Temple's inequality for a well between two plateaus

(a) A particle on the line has H = −d²/dx² + V with V = 8 tanh⁴x − (1/4) tanh²x + (1/4) tanh x (ħ²/2m = 1). E₀ is its lowest energy. Enclose E₀ from the mean and variance of H in simple states, with a proved bound on the next level.
(b) As in (a), with V = 8 tanh⁴x − tanh²x + (1/4) tanh x.
(c) As in (a), with V = 8 tanh⁴x − 4 tanh²x + (1/4) tanh x.

Bounds are rounded outwards (lower ones down, upper ones up), ρ is rounded down, and energy variances are rounded up. Gaps and percentages come from the rounded numbers as printed.

(a) Put t = tanh x ∈ (−1, 1), so that t′ = 1 − t² and V = 8t⁴ − t²/4 + t/4, which tends to 15/2 on the left and 8 on the right.

Let E₁ be the bottom of the rest of the spectrum. The Rosen–Morse potential V₀ = 70t²/9 has levels eₙ = 70/9 − (7/3 − n)² while 7/3 − n > 0, and a continuum from 70/9. Since
  V − V₀ + 7/3 = 8t⁴ − 289t²/36 + t/4 + 7/3 = 8(t² − 1/2)² + (t + 1)(5/18 − t/36) + 1/18 ≥ 0
min–max gives E₁ ≥ 6 − 7/3 = 11/3.

If E₁ ≥ ρ, then (H − E₀)(H − ρ) ≥ 0, so a state of mean energy η < ρ and variance σ² gives Temple's bounds η − σ²/(ρ − η) ≤ E₀ ≤ η. Take ρ = 11/3.

For ψ = φ = sech²x, (H − 2)ψ = (8t⁴ − 25t²/4 + t/4)φ. Averaging over the normalized φ², (n + 4)⟨tⁿ⁺¹⟩ = n⟨tⁿ⁻¹⟩, so ⟨t⟩ = 0, ⟨t²⟩ = 1/5, ⟨t³⟩ = 0, ⟨t⁴⟩ = 3/35, ⟨t⁵⟩ = 0, ⟨t⁶⟩ = 1/21 and ⟨t⁸⟩ = 1/33. Then
  (ψ, (H − 2)ψ) = ⟨8t⁴ − 25t²/4 + t/4⟩ = 24/35 − 5/4 = −79/140
  ‖(H − 2)ψ‖² = ⟨64t⁸ − 100t⁶ + 4t⁵ + 625t⁴/16 − 25t³/8 + t²/16⟩ = 64/33 − 100/21 + 375/112 + 1/80 = 4973/9240
so η = 2 − 79/140 = 201/140 and σ² = 4973/9240 − (79/140)² < 0.22. Thus E₀ ≥ 201/140 − 0.22/(11/3 − 201/140) > 1.337.

So 1.337 ≤ E₀ ≤ 1.436, a gap of 6.7% of the zero-point energy (1.47). Numerically (uncertified) E₀ ≈ 1.4168. On the same scale the lower bound misses it by 5.4%, and the upper by 1.3%. Weinstein's η − σ, which is first order in σ, gives only E₀ ≥ 0.966 for this state.

(b) Put t = tanh x ∈ (−1, 1), so that t′ = 1 − t² and V = 8t⁴ − t² + t/4, which tends to 27/4 on the left and 29/4 on the right.

The Rosen–Morse potential V₀ = 35t²/4 + t/4 has levels eₙ = 35/4 − (5/2 − n)² − (1/64)/(5/2 − n)² while 5/2 − n > √2/4, and a continuum from 17/2. Since
  V − V₀ + 3 = 8t⁴ − 39t²/4 + 3 = 8(t² − 39/64)² + 15/512 ≥ 0
min–max gives E₁ ≥ 935/144 − 3 = 503/144.

Take ρ = 55/16.

For ψ = φ = (sech x)^(7/4), (H − 7/4)ψ = (8t⁴ − 93t²/16 + t/4)φ. Averaging over the normalized φ², (n + 7/2)⟨tⁿ⁺¹⟩ = n⟨tⁿ⁻¹⟩, so ⟨t⟩ = 0, ⟨t²⟩ = 2/9, ⟨t³⟩ = 0, ⟨t⁴⟩ = 4/39, ⟨t⁵⟩ = 0, ⟨t⁶⟩ = 40/663 and ⟨t⁸⟩ = 80/1989. Then
  (ψ, (H − 7/4)ψ) = ⟨8t⁴ − 93t²/16 + t/4⟩ = 32/39 − 31/24 = −49/104
  ‖(H − 7/4)ψ‖² = ⟨64t⁸ − 93t⁶ + 4t⁵ + 8649t⁴/256 − 93t³/32 + t²/16⟩ = 5120/1989 − 1240/221 + 2883/832 + 1/72 = 18769/42432
so η = 7/4 − 49/104 = 133/104 and σ² = 18769/42432 − (49/104)² < 0.221. Thus E₀ ≥ 133/104 − 0.221/(55/16 − 133/104) > 1.176.

So 1.176 ≤ E₀ ≤ 1.279, a gap of 7.6% of the zero-point energy (1.36). Numerically (uncertified) E₀ ≈ 1.2565. On the same scale the lower bound misses it by 5.9%, and the upper by 1.7%. Weinstein's η − σ, which is first order in σ, gives only E₀ ≥ 0.808 for this state.

(c) Put t = tanh x ∈ (−1, 1), so that t′ = 1 − t² and V = 8t⁴ − 4t² + t/4, which tends to 15/4 on the left and 17/4 on the right.

The Rosen–Morse potential V₀ = 6t² + t/5 has levels eₙ = 6 − (2 − n)² − (1/100)/(2 − n)² while 2 − n > √10/10, and a continuum from 29/5. Since
  V − V₀ + 16/5 = 8t⁴ − 10t² + t/20 + 16/5 = 8(t² − 5/8)² + (t/20 + 3/40) ≥ 0
min–max gives E₁ ≥ 499/100 − 16/5 = 179/100.

Take ρ = 7/4.

For ψ = φ = (sech x)^(5/4), (H − 5/4)ψ = (8t⁴ − 109t²/16 + t/4)φ. Averaging over the normalized φ², (n + 5/2)⟨tⁿ⁺¹⟩ = n⟨tⁿ⁻¹⟩, so ⟨t⟩ = 0, ⟨t²⟩ = 2/7, ⟨t³⟩ = 0, ⟨t⁴⟩ = 12/77, ⟨t⁵⟩ = 0, ⟨t⁶⟩ = 8/77 and ⟨t⁸⟩ = 16/209. Then
  (ψ, (H − 5/4)ψ) = ⟨8t⁴ − 109t²/16 + t/4⟩ = 96/77 − 109/56 = −431/616
  ‖(H − 5/4)ψ‖² = ⟨64t⁸ − 109t⁶ + 4t⁵ + 11881t⁴/256 − 109t³/32 + t²/16⟩ = 1024/209 − 872/77 + 35643/4928 + 1/56 = 77289/93632
so η = 5/4 − 431/616 = 339/616 and σ² = 77289/93632 − (431/616)² < 0.336. Thus E₀ ≥ 339/616 − 0.336/(7/4 − 339/616) > 0.270.

So 0.270 ≤ E₀ ≤ 0.551, a gap of 25% of the zero-point energy (1.13). Numerically (uncertified) E₀ ≈ 0.5070. On the same scale the lower bound misses it by 21%, and the upper by 3.9%. Weinstein's η − σ, which is first order in σ, gives only E₀ ≥ −0.030 for this state.